Bounds from the relative motion of a pair: 4 electrons (2 up, 2 down) in a 3D trap at coupling 5

In the 3D continuum and in oscillator units, 4 electrons (2 up, 2 down) have H = Σ (pᵢ² + rᵢ²)/2 + Σ 5/rᵢⱼ, with six pairs. Bound the lowest energy E.

Final and intermediate bounds are rounded outwards (lower ones down, upper ones up), with their coefficients rounded in the safe direction. Gaps come from the printed bounds.

1. Hall and Post's identity. Σ pᵢ² = ((Σ pᵢ)² + Σ (pᵢ − pⱼ)²)/4, and the same holds for positions. So H is the centre of mass, at 3/2, plus 1/2 of a sum over pairs of h = −∇² + r²/4 + 10/r. Total spin at least 0 makes at least 3·4·2/8 = 3 of the 6 pairs triplets on average, and those are odd in r. Odd levels lie higher, so that least number is the worst case.

2. The pair. If φu > 0 and Q = r(h − ε)(φu)/φ ≥ 0, then h ≥ ε at that angular momentum, by Barta's inequality. The polynomial u is the series solution of Q = 0, cut off and rounded down.
Even pairs are lowest at ℓ = 0.
ε = 6.0, φ = exp(−0.12r²): Q = −ru″ − (2 − 0.48r²)u′ + (10 − 5.28r + 0.1924r³)u.
Then u = 1 + 5r gives Q ≥ 44.7r − 24r² + 0.192r³ + 0.962r⁴ ≥ r(r − 2.82)²(5.617 + 0.962r), term by term.
ε = 6.15, φ = exp(−0.16r²): Q = −ru″ − (2 − 0.64r²)u′ + (10 − 5.19r + 0.1476r³)u.
Then u = 1 + 5r + 7.4r² gives Q ≥ 0.41r + 51.2r² − 28.8r³ + 0.738r⁴ + 1.09r⁵ ≥ r²(r − 2.751)²(6.7351 + 1.09r), term by term.
ε = 6.33, φ = exp(−0.21r²): Q = −ru″ − (2 − 0.84r²)u′ + (10 − 5.07r + 0.0736r³)u.
Then u = 1 + 5r + 7.48r² + 4.47r³ gives Q ≥ 0.05r + 0.01r² + 19.41r³ − 11.04r⁴ + 0.5505r⁵ + 0.3289r⁶ ≥ r³(r − 2.834)²(2.4147 + 0.3289r), term by term.
Odd pairs are lowest at ℓ = 1.
ε = 6.43, φ = r·exp(−0.165r²): Q = −ru″ − (4 − 0.66r²)u′ + (10 − 4.78r + 0.1411r³)u.
Then u = 1 + 2.5r gives Q ≥ 20.2r − 10.3r² + 0.141r³ + 0.352r⁴ ≥ r(r − 2.993)²(2.2480 + 0.352r), term by term.
ε = 6.58, φ = r·exp(−0.205r²): Q = −ru″ − (4 − 0.82r²)u′ + (10 − 4.53r + 0.0819r³)u.
Then u = 1 + 2.5r + 2.04r² gives Q ≥ 0.07r + 11.12r² − 5.814r³ + 0.2047r⁴ + 0.1670r⁵ ≥ r²(r − 3.023)²(1.2143 + 0.1670r), term by term.
ε = 6.670, φ = r·exp(−0.235r²): Q = −ru″ − (4 − 0.94r²)u′ + (10 − 4.32r + 0.0291r³)u.
Then u = 1 + 2.5r + 2.068r² + 0.6794r³ gives Q ≥ 0.0008r² + 1.7771r³ − 0.94635r⁴ + 0.060178r⁵ + 0.019770r⁶ ≥ r³(r − 3.11)²(0.1831 + 0.019770r), term by term.
The first polynomials give E ≥ 3/2 + (3/2)·6.0 + (3/2)·6.43 ≥ 20.14, and the last E ≥ 3/2 + (3/2)·6.33 + (3/2)·6.670 = 21.

3. A trial state. Fill the unit oscillator's orbitals, labelled by Cartesian quanta: (0,0,0) (1,0,0) for spin up; (0,0,0) (0,1,0) for spin down. The pair distribution follows from the form factors ⟨a|e^(ik·r)|b⟩, quoted without e^(−x/2), where x = k²/2. Each mode contributes the Laguerre polynomial Lₙ(y) on the diagonal, and the squared modulus (m!/n!)y^(n−m)[Lₘ^(n−m)(y)]² between m < n quanta, with y half the square of that component of k. The squared form factors between different orbitals average to x/3 for (0,0,0)(1,0,0), (0,0,0)(0,1,0).
Averaged over directions, the square of the diagonal form factors' sum is 16 − 16x/3 + 8x²/15.
Exchange removes the sum of all squared moduli, 2 + x²/5 (spin up) and 2 + x²/5 (spin down).
Halving the rest, Σ⟨e^(ik·rᵢⱼ)⟩ = (6 − 8x/3 + x²/15)e^(−x). By Fourier transformation, xʲe^(−x) adds to ⟨rˢ⟩ the Gaussian's value times (−s/2)(1 − s/2)…(j − 1 − s/2).
In Σ⟨1/rᵢⱼ⟩ the powers of x count as 1, 1/2, 3/4 times √(2/π), which gives (6 − 4/3 + 0.05)·√(2/π) ≤ 3.7634.
No particle can lose a quantum, so the centre of mass is in its ground state, and the relative motion has the oscillator energy 2 + 9/2 = 13/2, half of it kinetic.

4. The upper bound. Stretching only the relative coordinates by t gives ⟨H⟩ ≤ 3/2 + 13/(4t²) + 13t²/4 + 18.817/t. At t = 1.5, E ≤ 22.81.

Result: 21 ≤ E ≤ 22.81. Relative to the trial energy's rise above the free level, 22.81 − 8 = 14.81, the gaps are 18.0% (first polynomial) and 12.2% (last polynomial). The pair's numerical solution, which guided each ε, would raise 21 to 21.18 (uncertified).

Second case. 4 electrons (2 up, 2 down) have H = Σ (pᵢ² + rᵢ²)/2 + Σ 15/(2rᵢⱼ), with six pairs.

1. Hall and Post's identity. Σ pᵢ² = ((Σ pᵢ)² + Σ (pᵢ − pⱼ)²)/4, and the same holds for positions. So H is the centre of mass, at 3/2, plus 1/2 of a sum over pairs of h = −∇² + r²/4 + 15/r. Total spin at least 0 makes at least 3·4·2/8 = 3 of the 6 pairs triplets on average, and those are odd in r.

2. The pair.
Even pairs are lowest at ℓ = 0.
ε = 7.6, φ = exp(−0.1r²): Q = −ru″ − (2 − 0.4r²)u′ + (15 − 7r + 0.21r³)u.
Then u = 1 + 7.5r gives Q ≥ 105r − 49.5r² + 0.21r³ + 1.57r⁴ ≥ r(r − 3.20)²(10.25 + 1.57r), term by term.
ε = 7.92, φ = exp(−0.175r²): Q = −ru″ − (2 − 0.7r²)u′ + (15 − 6.87r + 0.1275r³)u.
Then u = 1 + 7.5r + 17.6r² + 18.1r³ gives Q ≥ 0.03r + 0.525r² + 175.3r³ − 85.39r⁴ + 2.244r⁵ + 2.307r⁶ ≥ r³(r − 3.204)²(17.027 + 2.307r), term by term.
ε = 8.04, φ = exp(−0.21r²): Q = −ru″ − (2 − 0.84r²)u′ + (15 − 6.78r + 0.0736r³)u.
Then u = 1 + 7.5r + 17.6r² + 18.2r³ + 9.16r⁴ gives Q ≥ 0.12r + 1.05r² + 0.1136r³ + 60.42r⁴ − 30.04r⁵ + 1.339r⁶ + 0.6741r⁷ ≥ r⁴(r − 3.25)²(5.720 + 0.6741r), term by term.
Odd pairs are lowest at ℓ = 1.
ε = 7.9, φ = r·exp(−0.115r²): Q = −ru″ − (4 − 0.46r²)u′ + (15 − 6.75r + 0.1971r³)u.
Then u = 1 + 3.7r gives Q ≥ 0.2 + 48.7r − 23.3r² + 0.197r³ + 0.729r⁴ ≥ r(r − 3.176)²(4.8276 + 0.729r), term by term.
ε = 8.13, φ = r·exp(−0.18r²): Q = −ru″ − (4 − 0.72r²)u′ + (15 − 6.33r + 0.1204r³)u.
Then u = 1 + 3.75r + 4.99r² gives Q ≥ 0.02r + 53.81r² − 24.29r³ + 0.4515r⁴ + 0.6007r⁵ ≥ r²(r − 3.43)²(4.572 + 0.6007r), term by term.
ε = 8.22, φ = r·exp(−0.2r²): Q = −ru″ − (4 − 0.8r²)u′ + (15 − 6.22r + 0.09r³)u.
Then u = 1 + 3.75r + 5.00r² + 3.03r³ gives Q ≥ 0.03r + 0.135r² + 22.44r³ − 11.24r⁴ + 0.45r⁵ + 0.2727r⁶ ≥ r³(r − 3.198)²(2.1941 + 0.2727r), term by term.
The first polynomials give E ≥ 3/2 + (3/2)·7.6 + (3/2)·7.9 = 24.75, and the last E ≥ 3/2 + (3/2)·8.04 + (3/2)·8.22 = 25.89.

3. A trial state. As in the last case.

4. The upper bound. Stretching only the relative coordinates by t gives ⟨H⟩ ≤ 3/2 + 13/(4t²) + 13t²/4 + 28.226/t. At t = 1.7, E ≤ 28.63.

Result: 25.89 ≤ E ≤ 28.63. Relative to the trial energy's rise above the free level, 28.63 − 8 = 20.63, the gaps are 18.8% (first polynomial) and 13.3% (last polynomial). The pair's numerical solution would raise 25.89 to 26.20 (uncertified).

Third case. 4 electrons (2 up, 2 down) have H = Σ (pᵢ² + rᵢ²)/2 + Σ 10/rᵢⱼ, with six pairs.

1. Hall and Post's identity. Σ pᵢ² = ((Σ pᵢ)² + Σ (pᵢ − pⱼ)²)/4, and the same holds for positions. So H is the centre of mass, at 3/2, plus 1/2 of a sum over pairs of h = −∇² + r²/4 + 20/r. Total spin at least 0 makes at least 3·4·2/8 = 3 of the 6 pairs triplets on average, and those are odd in r.

2. The pair.
Even pairs are lowest at ℓ = 0.
ε = 9.1, φ = exp(−0.085r²): Q = −ru″ − (2 − 0.34r²)u′ + (20 − 8.59r + 0.2211r³)u.
Then u = 1 + 10r gives Q ≥ 191.4r − 82.5r² + 0.2211r³ + 2.211r⁴ ≥ r(r − 3.494)²(15.671 + 2.211r), term by term.
ε = 9.3, φ = exp(−0.14r²): Q = −ru″ − (2 − 0.56r²)u′ + (20 − 8.46r + 0.1716r³)u.
Then u = 1 + 10r + 31r² + 45r³ gives Q ≥ 5.54r + r² + 672r³ − 304r⁴ + 5.31r⁵ + 7.72r⁶ ≥ r³(r − 3.401)²(57.821 + 7.72r), term by term.
ε = 9.45, φ = exp(−0.18r²): Q = −ru″ − (2 − 0.72r²)u′ + (20 − 8.37r + 0.1204r³)u.
Then u = 1 + 10r + 31r² + 45r³ + 34r⁴ gives Q ≥ 5.63r + 3.5r² + 5.29r³ + 401r⁴ − 183r⁵ + 5.41r⁶ + 4.09r⁷ ≥ r⁴(r − 3.45)²(33.63 + 4.09r), term by term.
Odd pairs are lowest at ℓ = 1.
ε = 9.4, φ = r·exp(−0.12r²): Q = −ru″ − (4 − 0.48r²)u′ + (20 − 8.2r + 0.1924r³)u.
Then u = 1 + 5r gives Q ≥ 91.8r − 38.6r² + 0.192r³ + 0.962r⁴ ≥ r(r − 3.592)²(7.1030 + 0.962r), term by term.
ε = 9.63, φ = r·exp(−0.185r²): Q = −ru″ − (4 − 0.74r²)u′ + (20 − 7.78r + 0.1131r³)u.
Then u = 1 + 5r + 9.2r² + 8.2r³ gives Q ≥ 0.22r + 1.2r² + 106r³ − 45.1r⁴ + 1.04r⁵ + 0.927r⁶ ≥ r³(r − 3.671)²(7.8460 + 0.927r), term by term.
ε = 9.74, φ = r·exp(−0.21r²): Q = −ru″ − (4 − 0.84r²)u′ + (20 − 7.64r + 0.0736r³)u.
Then u = 1 + 5r + 9.236r² + 8.373r³ + 4.017r⁴ gives Q ≥ 0.006r² + 0.01104r³ + 37.838r⁴ − 16.513r⁵ + 0.61625r⁶ + 0.29565r⁷ ≥ r⁴(r − 3.68)²(2.792 + 0.29565r), term by term.
The first polynomials give E ≥ 3/2 + (3/2)·9.1 + (3/2)·9.4 = 29.25, and the last E ≥ 3/2 + (3/2)·9.45 + (3/2)·9.74 ≥ 30.28.

3. A trial state. As in the last case.

4. The upper bound. Stretching only the relative coordinates by t gives ⟨H⟩ ≤ 3/2 + 13/(4t²) + 13t²/4 + 37.634/t. At t = 1.85, E ≤ 33.92.

Result: 30.28 ≤ E ≤ 33.92. Relative to the trial energy's rise above the free level, 33.92 − 8 = 25.92, the gaps are 18.0% (first polynomial) and 14.0% (last polynomial). The pair's numerical solution would raise 30.28 to 30.73 (uncertified).